Closed-walk bounds for the Γ-matrix Kitaev model on a four-coordinated tetragonal net, K = (1, 1, 1)

Spins 3/2, each with five anticommuting Hermitian matrices Γ that square to 1, sit on an infinite four-coordinated tetragonal net. Its 3D cell has eight sites (A1 to A8), and A7(−1,−1,−1) is A7 shifted by (−1,−1,−1) cells. Each cell's 16 bonds form three symmetry classes:
class 1, K₁ = 1: A1–A6, A1–A7(−1,−1,−1), A2–A3, A2–A8(0,−1,−1), A3–A5(1,0,1), A4–A6(−1,0,−1), A4–A7(−1,0,0), A5–A8 (making chains)
class 2, K₂ = 1: A1–A2, A3–A6(0,1,0), A4–A5(−1,−1,0), A7–A8 (making dimers)
class 3, K₃ = 1: A1–A4, A2–A5, A3–A8(1,0,0), A6–A7 (making dimers)
A site uses a different Γ for each of its bonds in H = Σ K ΓᵢΓⱼ. Bound the ground-state energy per site, e, without assuming a flux sector.

Bounds are rounded outwards (lower ones down, upper ones up), and any percentage after “over” down. Gaps come from the printed bounds.

Kitaev's mapping turns H into free Majorana fermions with conserved bond signs uᵢⱼ = −uⱼᵢ = ±1. For the best signs, e = −⟨|ε|⟩/2, averaged over the eigenvalues ε of Mᵢⱼ = iKuᵢⱼ. Row sums show |ε| ≤ 4. The moments μₙ = ⟨εⁿ⟩ count closed walks, and odd loops cancel against their reverses. Let w₁, w₂, w₃, w₄, w₅, w₆ be the mean product of iu around these loops, from −1 (π flux) to 1:
w₁: A1–A2–A5–A8–A7–A6, four hexagons a cell
w₂: A1–A2–A8(0,−1,−1)–A7(0,−1,−1)–A1(1,0,0)–A4(1,0,0)–A7–A6, eight octagons a cell
w₃: A1–A2–A5–A8–A2(0,1,1)–A1(0,1,1)–A7(−1,0,0)–A4, eight octagons a cell
w₄: A1–A4–A7(−1,0,0)–A1(0,1,1)–A2(0,1,1)–A8–A7–A6, eight octagons a cell
w₅: A1–A2–A3–A8(1,0,0)–A2(1,1,1)–A1(1,1,1)–A7–A6, four octagons a cell
w₆: A1–A2–A8(0,−1,−1)–A3(−1,−1,−1)–A5(0,−1,0)–A4(1,0,0)–A7–A6, two octagons a cell
With ΣK² = 4 at A1,
  μ₂ = 4
  μ₄ = 28
  μ₆ = 232 + 6w₁
  μ₈ = 2092 + 144w₁ + 16w₂ + 16w₃ + 16w₄ + 8w₅ + 4w₆
  μ₁₀ = 19864 + 2430w₁ + 480w₂ + 480w₃ + 480w₄ + 240w₅ + 120w₆ + 290v
where −1 ≤ v ≤ 1 averages the 116 further loops a cell that 10 steps can trace.

Cauchy–Schwarz gives e ≥ −√μ₂/2 ≥ −1.0000. An even polynomial that touches t = |ε| from above at 1 and 3 uses more:
  171 + 235t² − 23t⁴ + t⁶ − 384t = (t − 1)²(t − 3)²(19 + 8t + t²) ≥ 0.
Averaging gives 384⟨|ε|⟩ ≤ 699 + 6w₁, which is at most 705, at w₁ = 1. So e ≥ −235/256 > −0.9180.

For a trial sector, take u = 1 along each bond as listed, but −1 on A1–A7(−1,−1,−1) and A4–A5(−1,−1,0), repeated in every cell. Then w₁ = 1, w₂ = −1, w₃ = −1, w₄ = −1, w₅ = −1 and w₆ = −1, and this sector has μ₄ = 28 and μ₆ = 238. Hölder's inequality gives e ≤ −√(μ₂³/μ₄)/2 ≤ −0.7559, and polynomials under |ε| of degree 8, 12 and 32 give −0.8559, −0.8786 and −0.8942. An uncertified band sum is −0.8957.

Any even polynomial above |ε| on [0, 4] bounds e from below once every loop is given its worst flux. A linear program picks one of each degree, and Sturm's theorem checks it. An entry keeps the bound of an earlier polynomial, of the same or a lower degree, where that is higher. The last two columns describe the uncertified optimum, and like the gap they use the loop relations.
degree | loop types | e ≥ | with loop relations | relative gap to −0.8942 | touches at t | w₁, w₂, w₃, w₄
2 | 0 | −1.0000 | −1.0000 | 12% | 2.0 | –
4 | 0 | −0.9533 | −0.9533 | 6.6% | 1.7, 4.0 | –
6 | 1 | −0.9128 | −0.9128 | 2.1% | 1.3, 3.0 | 1
8 | 6 | −0.9093 | −0.9093 | 1.7% | 1.2, 2.9, 4.0 | 1, −1, −1, −1
10 | 26 | −0.9063 | −0.9022 | 0.89% | 1.0, 2.1, 3.1 | 1, −0.99, −0.99, −0.99
12 | 122 | −0.9063 | −0.9012 | 0.78% | 0.9, 2.0, 3.1, 4.0 | 1, −1, −1, −1
The 2334 loop relations at degree 12 are among the linear inequalities that follow when two loops' signs fix that of a third.

The best lower bound is the table's entry for degree 12 with loop relations, from a separate polynomial that isn't printed. So −0.9012 ≤ e ≤ −0.8942. At degree 12 with the loop relations, w₁ ≤ 0.03 would force e ≥ −0.8940, so over 51% of those hexagons have zero flux; and w₂ ≥ 0.67 would force e ≥ −0.8941, so over 16% of those octagons have π flux. The 0.007 between the bounds is too wide for this energy argument to fix the sign of w₂ or w₃. Only w₁, w₂ and w₃ were tested in this way.